The 3dσ level of BHe⁶⁺ at R = 2.5 bohr

An electron in ℝ³ has H = −½Δ − 5/r_A − 2/r_B in atomic units, with A and B fixed 2.5 apart. In ξ = (r_A+r_B)/2.5 and η = (r_B−r_A)/2.5, 3dσ has axial angular momentum m = 0, no node in ξ and 2 nodes in η. We enclose the 3dσ eigenvalue E.

Bounds are rounded outwards (lower ones down, upper ones up). Gaps and percentages come from the printed numbers, unless stated otherwise.

At R = 0 the level is the 3d state of charge 7, at −49/18. 1sσ, 2pσ and 3dσ never cross, so at large R they end at −25/2 (n = 1 on A), −25/8 (n = 2 on A) and −2 (n = 1 on B), 3dσ with parabolic numbers n₁ = 0, n₂ = 0.

With E = −(8/25)p², 2r_Ar_B(H−E) splits into
X = −∂(ξ²−1)∂ + p²(ξ²−1) − 17.5ξ on ξ > 1 and Y = −∂(1−η²)∂ + p²(1−η²) − 7.5η on |η| < 1.
Let α be X's lowest eigenvalue, and β Y's third. Both grow with p, and they cancel at the p of 3dσ. So any p and λ with α ≥ λ ≥ −β prove E ≥ −(8/25)p², and the reverse inequalities prove the reverse.

For a lower bound take p = 3.45 and λ = −12.35, and put ν = 17.5/2p = 175/69 and x = 6.9(ξ−1). Expand in Laguerre functions, f = e^(−x/2) Σ cₖLₖ(x). X is the diagonal 13.8(k+1/2) − ν(ν−1) − 17.5, plus D†D with D = x d/dx + x/2 − 106/69. D†D is a sum of squares that link neighbouring k. Dropping the squares that reach k ≥ 2 can only lower X + 12.35. It leaves a diagonal tail ≥ 25.4 and this form, exact in the proof and rounded here:
−2.146c₀² + 11.65c₁² + (1.536c₀ + c₁)².
Gaussian elimination, here and below on the exact form, gives the pivots 0.214 (c₀), 1.61 (c₁). Each negative one counts an eigenvalue under λ, and with no negative pivot, α ≥ −12.35.

On series Σ (2l+1)uₗPₗ(η) of Legendre polynomials, Y − 12.35 has the form Σ [(2l+1)(l²+l−19.85)uₗ² + 7.5(l+1)(uₗ−uₗ₊₁)² + 11.9025(l+1)(l+2)(uₗ−uₗ₊₂)²/(2l+3)]. Dropping the squares that reach l ≥ 8 leaves a tail ≥ 52.15 and this symmetric 8×8 band matrix:
l | diagonal | to l+1 | to l+2 | pivot
0 | −4.415 | −7.5 | −7.935 | −4.42
1 | −16.77 | −15 | −14.28 | −4.03
2 | −3.411 | −22.5 | −20.40 | 11.4
3 | 38.28 | −30 | −26.45 | 63.3
4 | 121.7 | −37.5 | −32.46 | 27.4
5 | 259.1 | −45 | −38.45 | 104
6 | 417.9 | −52.5 | – | 242
7 | 633.2 | – | – | 580
With 2 negative pivots, β ≥ 12.35 and E ≥ −(8/25)(3.45)² ≥ −3.809.

For an upper bound keep every square, but set the coefficients with k ≥ 2 or l ≥ 8 to zero, which can only raise α and β. At p = 3.43, λ = −12.35 and ν = 125/49, X + 12.35 gives
−2.247c₀² + 11.47c₁² + (1.551c₀ + c₁)² + (0.5510c₁)²,
which is about −1.2 at (c₀, c₁) = (7, −1), so α < −12.35. Y − 12.35 gives Σ [(2l+1)(l²+l−19.85)uₗ² + 7.5(l+1)(uₗ−uₗ₊₁)² + 11.7649(l+1)(l+2)(uₗ−uₗ₊₂)²/(2l+3)]:
l | diagonal | to l+1 | to l+2 | pivot
0 | −4.507 | −7.5 | −7.843 | −4.51
1 | −16.93 | −15 | −14.12 | −4.45
2 | −3.738 | −22.5 | −20.17 | 10.8
3 | 37.81 | −30 | −26.14 | 57.8
4 | 121.1 | −37.5 | −32.09 | 19.9
5 | 258.3 | −45 | −38.01 | 34.5
6 | 461.5 | −52.5 | – | −242
7 | 742.6 | – | – | 897
With 3 negative pivots, β < 12.35 and E < −3.764.

Keeping N Laguerre and L Legendre terms, and tuning p, gives these bounds on E. The spreads are the distances between the two bounds on α, and on β, at the true p.
N | L | α spread | β spread | lower | upper | gap/(−E) | time
0 | 0 | – | – | −28.7 | none | – | 5 ms
2 | 4 | 0.004 | 2 | −4.41 | −3.48 | 25% | 6 ms
2 | 6 | 0.004 | 0.3 | −3.89 | −3.76 | 3.4% | 6 ms
2 | 8 | 0.004 | 0.003 | −3.7831 | −3.7801 | 0.079% | 6 ms
3 | 10 | 4×10⁻⁶ | 1×10⁻⁵ | −3.7804308 | −3.7804252 | 0.00015% | 7 ms
4 | 12 | 3×10⁻⁸ | 1×10⁻⁸ | −3.780425707 | −3.780425688 | 5.0×10⁻⁷% | 7 ms
The first row, with no squares, solves 2p + 8.75/p − 76.5625/p² = 19. With long cuts but one whole group of squares omitted, the bound is −9.37 without p²(1−η²) (148% too low), −5.76 without 7.5(1−η) (52% too low) and −4.46 without D†D (18% too low).

Uncertified, the eigenfunctions of X and Y for 3dσ have ⟨ξ⟩ = 1.185, ⟨ξ²⟩ = 1.436, ⟨η⟩ = −0.373 and ⟨η²⟩ = 0.620. So ⟨1/r_A⟩ = (4/5)(1.185 − 0.373)/(1.436 − 0.620) = 0.796, ⟨1/r_B⟩ = (4/5)(1.185 + 0.373)/(1.436 − 0.620) = 1.53. Their unrounded values give ⟨−½Δ⟩ = 3.25 and, by the virial theorem, dE/dR = 0.21.

Changing the number of ξ nodes from 0, cuts that reach a gap of 0.01% before rounding give:
level | ξ, η nodes | p | N | L | E
3dσ | 0, 2 | 3.4 | 3 | 9 | [−3.7805, −3.7804]
4dσ | 1, 2 | 2.3 | 4 | 8 | [−1.7302, −1.7301]
5dσ | 2, 2 | 1.8 | 5 | 8 | [−1.0497, −1.0496]
6dσ | 3, 2 | 1.5 | 6 | 7 | [−0.71292, −0.71286]
7dσ | 4, 2 | 1.3 | 10 | 7 | [−0.51768, −0.51765]
Written as −49/(2(n−δ)²), their midpoints have the quantum defects δ ≈ 0.454, 0.237, 0.169, 0.138 and 0.120.